O(4) quantum rotors on the four-dimensional hypercubic lattice

Each site of the infinite four-dimensional hypercubic lattice has a unit vector n with 4 components, whose squared angular momentum L² has levels l(l + 2). A site has 8 neighbours.
H = ½ Σ L_i² − 6 Σ_⟨ij⟩ n_i·n_j.
Bound the ground-state energy per site, e.

Bounds are rounded outwards (lower ones down, upper ones up). Gaps come from the printed bounds.

Write the coupling as −24n·γn, where the matrix γ has 1/8 on bonds. Then −1 ≤ γ ≤ 1, and dropping L² gives e ≥ −24. Next give each bond the share |γ_ij| of its ends' kinetic energy. Its ground state is rotation invariant, and there it is |γ_ij| times the pendulum L² − 48 cos θ, with cos θ = n_i·n_j, which is tridiagonal on the zonal harmonics C_l, since cos θ C_l = ((l + 2)C_(l+1) + l C_(l−1))/(2l + 2). Its off-diagonal entries are negative, so putting any positive numbers in place of the C_l bounds it by the least ratio of a row's value to its C_l. Successive ratios C_l/C_(l−1) = 0.721, 0.583, 0.475, 0.39, 0.324, 0.277, 0.298, 1, 1, … give at least −34.65. The shares add up to ½ per site, so e ≥ −17.325.

Completing a square gives L_i² ≥ div F_i − F_i² for any tangent field F_i. For a matrix B = b(γ), let F_i be the part of (Bn)_i tangent to the sphere, and s = n_i·(Bn)_i. Then L_i² ≥ 3(B_ii − s) + s² − (Bn)_i², and s² − 3s ≥ −9/4. What is left of H is a quadratic form in unit vectors, which its extreme eigenvalue bounds, so
e ≥ (3/2) tr b − 9/8 − ½ max(b² + 48γ),
with the trace taken per site and the maximum over −1 ≤ γ ≤ 1. Closed walks give tr γ² = 8/8² = 1/8, tr γ⁴ = 168/8⁴ and tr γ⁶ = 5120/8⁶, while tr γ = tr γ³ = tr γ⁵ = 0.
b = 5.32 − 4.51γ has tr b = 5.32 and b² + 48γ = 28.3024 + 0.0136γ + 20.3401γ² ≤ 48.657, so e ≥ −17.474.
b = 6.9 − 3.95γ − 2.76γ² has tr b = 6.555 and b² + 48γ = 47.61 − 6.51γ − 22.4855γ² + 21.804γ³ + 7.6176γ⁴ ≤ 48.037, so e ≥ −15.311.
b = 6.93 − 3.45γ − 1.96γ² − 1.37γ³ has tr b = 6.685 and b² + 48γ = 48.0249 + 0.183γ − 15.2631γ² − 5.4642γ³ + 13.2946γ⁴ + 5.3704γ⁵ + 1.8769γ⁶ ≤ 48.026, so e ≥ −15.111.
The spherical model's b = √(48 − 48γ) has tr b ≥ 6.8029 by Gauss quadrature, so e ≥ −14.921, which is the spin-wave energy less 9/8, but for rounding and the error of that quadrature.

From above, independent rotors with |ψ|² = exp(κ cos θ) have ⟨cos θ⟩ = m(κ) = I₂(κ)/I₁(κ) and energy (3/8)κm − 24m². At κ = 13, m = 0.88703 and e ≤ −14.559.

The table collects the lower bounds, by the degree of b. Gaps to −14.559 are relative to the best trial state's zero-point energy, −14.559 + 24 = 9.441.
method | e ≥ | gap | seconds
single bonds | −17.325 | 29% | –
degree 1 | −17.474 | 31% | 0.003
degree 2 | −15.311 | 8.0% | 0.006
degree 3 | −15.111 | 5.8% | 0.007
degree 5 | −14.955 | 4.2% | 0.01
degree 8 | −14.926 | 3.9% | 0.07
square root | −14.921 | 3.8% | 0.06
So −14.921 ≤ e ≤ −14.559. Second-order perturbation theory gives −(4 × 36)/12 ≈ −12.000, above a trial state. Spin waves give −24 + 3/2 × 6.804 ≈ −13.79, above a trial state.
The structure factor S(k) averages to n² = 1 over the zone. For k ≠ 0, reflection positivity caps each component's susceptibility at 1/ε, with ε = 48(1 − γ(k)), and its double commutator with H is 3/4. So S(k) ≤ ½√(12/ε), whose average is at most ½√12 × 0.155. The rest, at least 0.73, must sit at k = 0, which proves long-range order.

With the coupling scaled, and the better lower bound's gap relative to the size of the upper bound:
factor | e ≥ (bonds) | e ≥ (square root) | e ≤ | state | gap
1/8 | −1.072 | −0.518 | −0.334 | product | 55%
1/4 | −2.994 | −2.023 | −1.779 | product | 14%
1/2 | −7.476 | −5.910 | −5.612 | product | 5.3%
2 | −38.30 | −34.70 | −34.24 | product | 1.3%
4 | −82.04 | −76.72 | −76.15 | product | 0.75%
16 | −355.48 | −344.31 | −343.37 | product | 0.27%